6 to 47 fermions held together by a power-law potential

N identical fermions move in the three-dimensional continuum at zero total momentum, with H = Σpᵢ²/2m + Σv(rᵢⱼ) over all pairs and v(r) = r³. Units are ħ = m = 1. They have four spin states. Bound the bottom E of the spectrum when these hold 2 + 2 + 1 + 1, 4 + 4 + 2 + 1, 6 + 6 + 5 + 4 or 20 + 19 + 4 + 4 particles.

Bounds are rounded outwards (lower ones down, upper ones up), with each boson energy in the summary rounded up. Gaps come from the printed numbers.

Pairs. At zero total momentum H is the sum over pairs of ap² + v with a = 2/N (Hall–Post), so an even pair is above that operator's lowest even level, and an odd pair above its lowest odd one. Even pairs outnumber odd ones by at most Σ(column − row) over the Young diagram whose columns are the spin populations.
Stars. H is also half the sum, over each choice of a central particle, of the others moving independently around it in ap² + v with a = 1/(N − 1) (Lévy-Leblond). They must fill its levels by Pauli's rule. Let Fₙ be the sum of the lowest n states; labels such as 1p count the levels within a partial wave. A spin state with n particles then contributes [(N − n)Fₙ + nFₙ₋₁]/2.
Upper bounds come from determinants of oscillator orbitals, the lowest being exp(−r²/2s), filled in the order x, y, z, xx, xy, xz, yy, …. With Q quanta, their internal kinetic energy is (Q + (3/2)(N − 1))/2s, and their potential energy is a sum of Talmi integrals Iₖ, the means of v in the densities r²ᵏ exp(−r²/2s). As v is convex in r², any tangent α + λr² lies below it, and that solvable problem bounds E from the same side (envelope theory).

N = 2 + 2 + 1 + 1. At a = 1/3 the even and odd levels are at least 1.784 and 3.202. The diagram gives 5, so at least 5 of the 15 pairs are odd, and E ≥ 10 × 1.784 + 5 × 3.202 ≥ 33.85. At a = 1/5 the lowest states are at or above 1.313 (1s) and 2.357 (1p ×3), so E ≥ 4 F₂ + 7 F₁ = 4 × 3.670 + 7 × 1.313 ≥ 23.87. The determinant has Q = 2 and ⟨H⟩ = 4.75/s + (39/4)I₀ + (9/2)I₁ + (3/4)I₂. At s = 0.223, I₀, I₁, … ≈ 0.6722, 1.344, 2.151, so ⟨H⟩ ≈ 21.30 + 14.22 and E ≤ 35.52. The tangent at r = 0.956 has α ≈ −0.4369 and λ ≈ 1.434, so E ≥ 15α + 9.5√(12λ) ≥ 32.85.

N = 4 + 4 + 2 + 1. At a = 2/11 the even and odd levels are at least 1.240 and 2.226. The diagram gives −2, so on average at least 28.5 of the 55 pairs are odd, and E ≥ 26.5 × 1.240 + 28.5 × 2.226 ≥ 96.3. At a = 1/10 the lowest states are at or above 0.866 (1s) and 1.555 (1p ×3), so E ≥ 7 F₄ + 4 F₃ + 4.5 F₂ + 6 F₁ = 7 × 5.531 + 4 × 3.976 + 4.5 × 2.421 + 6 × 0.866 ≥ 70.7. The determinant has Q = 7 and ⟨H⟩ = 11/s + (91/4)I₀ + 26I₁ + (25/4)I₂. At s = 0.171, I₀, I₁, … ≈ 0.4514, 0.9027, 1.444, so ⟨H⟩ ≈ 64.3 + 42.8 and E ≤ 107.1. The tangent at r = 0.898 has α ≈ −0.3621 and λ ≈ 1.347, so E ≥ 55α + 22√(22λ) ≥ 99.8.

N = 6 + 6 + 5 + 4. At a = 2/21 the even and odd levels are at least 0.841 and 1.510. The diagram gives −18, so at least 114 of the 210 pairs are odd, and E ≥ 96 × 0.841 + 114 × 1.510 ≥ 252.8. At a = 1/20 the lowest states are at or above 0.571 (1s), 1.026 (1p ×3) and 1.516 (1d ×5), so E ≥ 15 F₆ + 14 F₅ + 11 F₄ + 2 F₃ = 15 × 6.681 + 14 × 5.165 + 11 × 3.649 + 2 × 2.623 ≥ 217.9. The determinant has Q = 22 and ⟨H⟩ = 26/s + (4307/64)I₀ + (725/8)I₁ + (743/32)I₂ + (43/2)I₃ + (471/64)I₄. At s = 0.128, I₀, I₁, … ≈ 0.2923, 0.5846, 0.9354, 1.336, 1.782, so ⟨H⟩ ≈ 203.13 + 136.21 and E ≤ 339.4. The tangent at r = 0.844 has α ≈ −0.3006 and λ ≈ 1.266, so E ≥ 210α + 52√(42λ) ≥ 316.0.

N = 20 + 19 + 4 + 4. At a = 2/47 the even and odd levels are at least 0.5190 and 0.9314. The diagram gives −334, so on average at least 707.5 of the 1081 pairs are odd, and E ≥ 373.5 × 0.5190 + 707.5 × 0.9314 ≥ 852. At a = 1/46 the lowest states are at or above 0.3469 (1s), 0.6225 (1p ×3), 0.9198 (1d ×5), 0.9573 (2s), 1.2339 (1f ×7) and 1.2827 (2p ×3), so E ≥ 13.5 F₂₀ + 24 F₁₉ + 9.5 F₁₈ + 43 F₄ + 4 F₃ = 13.5 × 20.2561 + 24 × 18.9734 + 9.5 × 17.6907 + 43 × 2.2144 + 4 × 1.5919 ≥ 998. The determinant has Q = 93 and ⟨H⟩ ≈ 81/s + 23989 s^(3/2). At s = 0.0873, ⟨H⟩ ≈ 928 + 619 and E ≤ 1547. The tangent at r = 0.811 has α ≈ −0.26671 and λ ≈ 1.2165, so E ≥ 1081α + 162√(94λ) ≥ 1444.

Summary. The first bound puts every pair in the even level. The gap is between the best lower bound and the upper one, relative to the trial state's kinetic energy.
N | no Pauli rule | parity | stars | envelope | upper bound | gap
2 + 2 + 1 + 1 | 26.76 | 33.85 | 23.87 | 32.85 | 35.52 | 7.8% (parity)
4 + 4 + 2 + 1 | 68.2 | 96.3 | 70.7 | 99.8 | 107.1 | 11% (envelope)
6 + 6 + 5 + 4 | 176.6 | 252.8 | 217.9 | 316.0 | 339.4 | 12% (envelope)
20 + 19 + 4 + 4 | 561 | 852 | 998 | 1444 | 1547 | 11% (envelope)
Subtracting the energy of a Gaussian state of as many bosons proves that antisymmetry costs at least 33.85 − 26.87 = 6.98 for N = 6, 99.8 − 68.5 = 31.3 for N = 11, 316.0 − 177.4 = 138.6 for N = 21 and 1444 − 564 = 880 for N = 47.